Rydberg blockade on a 22-site fragment of the face-centred cubic lattice, at detuning Δ = −1

Among 22 atoms, the blockaded pairs are the path 5–6–…–9, the path 14–15–…–18, 1–2, 1–5, 1–6, 2–5, 2–6, 3–4, 3–8, 3–9, 4–8, 4–9, 6–10, 6–12, 7–10, 7–11, 7–12, 7–13, 8–11, 8–13, 10–11, 10–12, 10–15, 10–16, 11–13, 11–15, 11–16, 12–13, 12–16, 12–17, 13–16, 13–17, 14–19, 14–20, 15–19, 15–20, 17–21, 17–22, 18–21, 18–22, 19–20, 21–22. No such pair may be doubly excited. In units of half the Rabi frequency, H = −Σ σˣᵢ − Δk on the allowed configurations, where k counts excited atoms and Δ = −1. Bound the lowest energy E₀.

Bounds, including those on Hψ/ψ, ⟨k⟩ and the cliques' levels, are rounded outwards (lower ones down, upper ones up). Widths come from the printed bounds.

Keeping the blockade only inside the cliques {1,2,5,6}, {3,4,8,9}, {7,10,11}, {12,13,16,17}, {14,15,19,20}, {18,21,22} enlarges the space, which can only lower the energy. Each clique is then a superatom whose drive grows as √size, with lowest level −(−1 + √(1 + 4×4))/2 > −1.562 and −(−1 + √(1 + 4×3))/2 > −1.303, so E₀ ≥ −4×1.562 − 2×1.303 = −8.854.

Off-diagonal elements are ≤ 0, so E₀ ≥ min Hψ/ψ for any ψ > 0 (Barta). The N(k) configurations with k excitations leave at most F(k) atoms free to be excited. Take ψ = 0.4ᵏ. Then Hψ/ψ (last column) is lowest for an excited set that leaves the most free:
k | N | such a set | its free atoms | F | −k/0.4 + k − 0.4F ≥
0 | 1 | {} | {1…22} | 22 | −8.8
1 | 22 | {1} | {3,4,7…22} | 18 | −8.7
2 | 183 | {1,3} | {7,10…22} | 14 | −8.6
3 | 730 | {1,3,14} | {7,10,11,12,13,16,17,18,21,22} | 10 | −8.5
4 | 1426 | {1,3,7,16} | {14,18…22} | 6 | −8.4
5 | 1188 | {1,3,7,14,16} | {18,21,22} | 3 | −8.7
6 | 243 | {1,3,7,14,16,18} | {} | 0 | −9
So this ψ gives E₀ ≥ −9.00. From above, ψ = 0.4ᵏ weights the rows by N×0.16ᵏ ≈ 1, 3.52, 4.68, 2.99, 0.935, 0.125, 0.00408. The unrounded weights give ⟨k⟩ ≥ 1.979, so E₀ ≤ −(−1 + 2/0.4)⟨k⟩ ≤ −7.91.

Now let ψ be any function of k. Barta gives E₀ ≥ −8.6 if every ratio r(k) = ψ(k+1)/ψ(k) has F(k)r(k) ≤ 8.6 + k − k/r(k−1). Rounding each down:
  r(0) = 8.6/22 → 0.3909
  r(1) = (8.6 + 1 − 1/0.3909)/18 → 0.3912
  r(2) = (8.6 + 2 − 2/0.3912)/14 → 0.3919
  r(3) = (8.6 + 3 − 3/0.3919)/10 → 0.3944
  r(4) = (8.6 + 4 − 4/0.3944)/6 → 0.4096
  r(5) = (8.6 + 5 − 5/0.4096)/3 → 0.4643
and finally 8.6 + 6 − 6/0.4643 ≈ 1.7 ≥ 0. This is a tridiagonal eigenproblem with squared off-diagonals (k+1)F(k) = 22, 36, 42, 40, 30, 18. Rayleigh's upper bound replaces F(k) by its mean (k+1)N(k+1)/N(k), giving 22, 2²×183/22 ≈ 33.3, 3²×730/183 ≈ 35.9, 4²×1426/730 ≈ 31.3, 5²×1188/1426 ≈ 20.8, 6²×243/1188 ≈ 7.36.

Or each excited atom brings its own factor:
atoms | neighbours | factor | true occupation ≈
1…5, 9, 14, 18…22 | 1: {2,5,6} | 0.41 | 0.11
6, 8, 15, 17 | 6: {1,2,5,7,10,12} | 0.32 | 0.05
7, 10, 11, 12, 13, 16 | 7: {6,8,10,11,12,13} | 0.41 | 0.07
Of the 3793 configurations, none is worse than the first of these three:
  none excited, all free: −18×0.41 − 4×0.32 ≥ −8.660
  {1,3,11,12,14,18} excited, none free: 6 − 6/0.41 ≥ −8.635
  {1,8,10,14,17} excited, none free: 5 − 3/0.41 − 2/0.32 ≥ −8.568
So E₀ ≥ −8.660, against −9.00 with one factor.

Barta's and Rayleigh's bounds, each optimized separately, with parameters counted after symmetry and widths relative to the 8.007 that driving provably gains:
  ψ(k), from the two tridiagonal eigenvalues (6 parameters): [−8.5965, −7.9403], 8.2%
  a factor per excited atom (3 parameters): [−8.6418, −7.9992], 8.0%
  × a function of k (8 parameters): [−8.3649, −8.0003], 4.6%
  × a factor per free atom (10 parameters): [−8.0340, −8.0068], 0.34%
  × second-neighbour pair factors (12 parameters): [−8.0257, −8.0069], 0.23%
  eigenvector (all 3793 configurations): [−8.0071, −8.0070]

Eigenvectors also give E₀ ≥ −7.5557 at Δ = −1.25 and −8.4963 at −0.75. By concavity in Δ, the ground state's ⟨k⟩ lies between 4(8.007 − 7.5557) = 1.8052 and 4(8.4963 − 8.007) = 1.9572.